A waveguide of width 3 with two bulges

x | 0 | 4 | 6 | 12 | 16 | 22 | 26
ceiling | 3 | 4 | 4 | 8 | 5 | 7 | 5
floor | 0 | 1 | 2 | 3 | 2 | 1 | 2

Two hard walls run straight between these heights, and level beyond them. Bound the eigenvalues λₙ of −∇² below the continuum.

Bounds are rounded outwards (lower ones down, upper ones up), and all levels with the potential V are rounded down. Gaps and percentages come from the printed numbers, and those over 300% keep two significant digits.

The continuum's edge is π²/9 = 1.096623. A cross-section of width w costs at least V = π²/w², so the lowest level of −f″ + Vf is a lower bound. Trial states f(x) times the local transverse ground state instead see W = V + (π²(a² + ab + b²)/3 + (a − b)²/4)/w², where a and b are the floor's and ceiling's slopes. So every level of −f″ + Wf is an upper bound (Born–Huang).

x | w | a, b | Ww²
0 to 4 | 3 | 1/4, 1/4 | 17π²/16 = 10.49
4 to 6 | 3 to 2 | 1/2, 0 | 13π²/12 + 1/16 = 10.75
6 to 12 | 2 to 5 | 1/6, 2/3 | 43π²/36 + 1/16 = 11.85
12 to 16 | 5 to 3 | −1/4, −3/4 | 61π²/48 + 1/16 = 12.61
16 to 22 | 3 to 6 | −1/6, 1/3 | 37π²/36 + 1/16 = 10.21
22 to 26 | 6 to 3 | 1/4, −1/2 | 17π²/16 + 9/64 = 10.63

At the energy edge − κ², the solution that decays on the left starts with f′/f = κ. By Sturm, a level lies lower exactly if f has a node or ends with f′/f < −κ. In unit steps, integrate with each step's least V at κ = 0.82, and with its largest W at κ = 0.73. The integration carries unrounded values.

to x | w there | least V | f′/f | largest W | f′/f
1 | 3 | 1.097 | 0.820 | 1.165 | 0.766
2 | 3 | 1.097 | 0.820 | 1.165 | 0.773
3 | 3 | 1.097 | 0.820 | 1.165 | 0.775
4 | 3 | 1.097 | 0.820 | 1.165 | 0.775
5 | 5/2 | 1.097 | 0.820 | 1.721 | 1.036
6 | 2 | 1.579 | 1.042 | 2.689 | 1.431
7 | 5/2 | 1.579 | 1.071 | 2.963 | 1.543
8 | 3 | 1.097 | 0.863 | 1.896 | 1.188
9 | 7/2 | 0.806 | 0.680 | 1.317 | 0.917
10 | 4 | 0.617 | 0.525 | 0.967 | 0.704
11 | 9/2 | 0.487 | 0.388 | 0.741 | 0.523
12 | 5 | 0.395 | 0.257 | 0.585 | 0.358
13 | 9/2 | 0.395 | 0.181 | 0.622 | 0.308
14 | 4 | 0.487 | 0.206 | 0.788 | 0.401
15 | 7/2 | 0.617 | 0.324 | 1.029 | 0.597
16 | 3 | 0.806 | 0.515 | 1.401 | 0.855
17 | 7/2 | 0.806 | 0.586 | 1.134 | 0.776
18 | 4 | 0.617 | 0.495 | 0.833 | 0.598
19 | 9/2 | 0.487 | 0.375 | 0.638 | 0.423
20 | 5 | 0.395 | 0.250 | 0.504 | 0.253
21 | 11/2 | 0.326 | 0.118 | 0.408 | 0.070
22 | 6 | 0.274 | −0.035 | 0.337 | −0.163
23 | 21/4 | 0.274 | −0.201 | 0.386 | −0.426
24 | 9/2 | 0.358 | −0.338 | 0.525 | −0.818
25 | 15/4 | 0.487 | −0.412 | 0.756 | −2.765
26 | 3 | 0.702 | −0.254 | 1.181 | node

The first ends above −0.82 with no node, so no level is below 0.4242. The second has a node, so λ₁ ≤ 0.5638. These and finer steps give these levels, where with V only the first is a bound:

step | levels with V | with W
1 | 0.4320, 0.5784, 0.7351, 0.9307, 1.0833 | 0.5504, 0.8510, 0.9305
1/4 | 0.4618, 0.6199, 0.7875, 0.9984 | 0.5058, 0.7796, 0.8619
1/32 | 0.4717, 0.6336, 0.8041, 1.0192 | 0.4946, 0.7616, 0.8439

Cutting off a lead 1.5 widths down with a Robin wall of coefficient κ leaves a tail that costs at least its threshold minus κ². So λₙ is at least the smaller of that and the cut region's n-th level, which finite elements bound by Lehmann–Goerisch. The same functions, with tails that decay at the rate κ, give upper bounds. Binding is the edge minus the upper bound.

n | κ | lower | upper | binding/edge | gap/binding
1 | 0.7798 | 0.488324 | 0.488325 | 55.5% | 0.00016%
2 | 0.6146 | 0.718767 | 0.718770 | 34.5% | 0.00079%
3 | 0.5146 | 0.831714 | 0.831716 | 24.2% | 0.00075%
4 | 0.09102 | 1.088327 | 1.088334 | 0.76% | 0.084%

Neumann cuts at x = 0 and 26 leave level 5 at or above 1.223, so exactly four levels lie below the edge. Of the binding energies of the first four, in steps of 1/32, V gives 103%, 123%, 110% and 930%, and W gives 99%, 89%, 95% and nothing.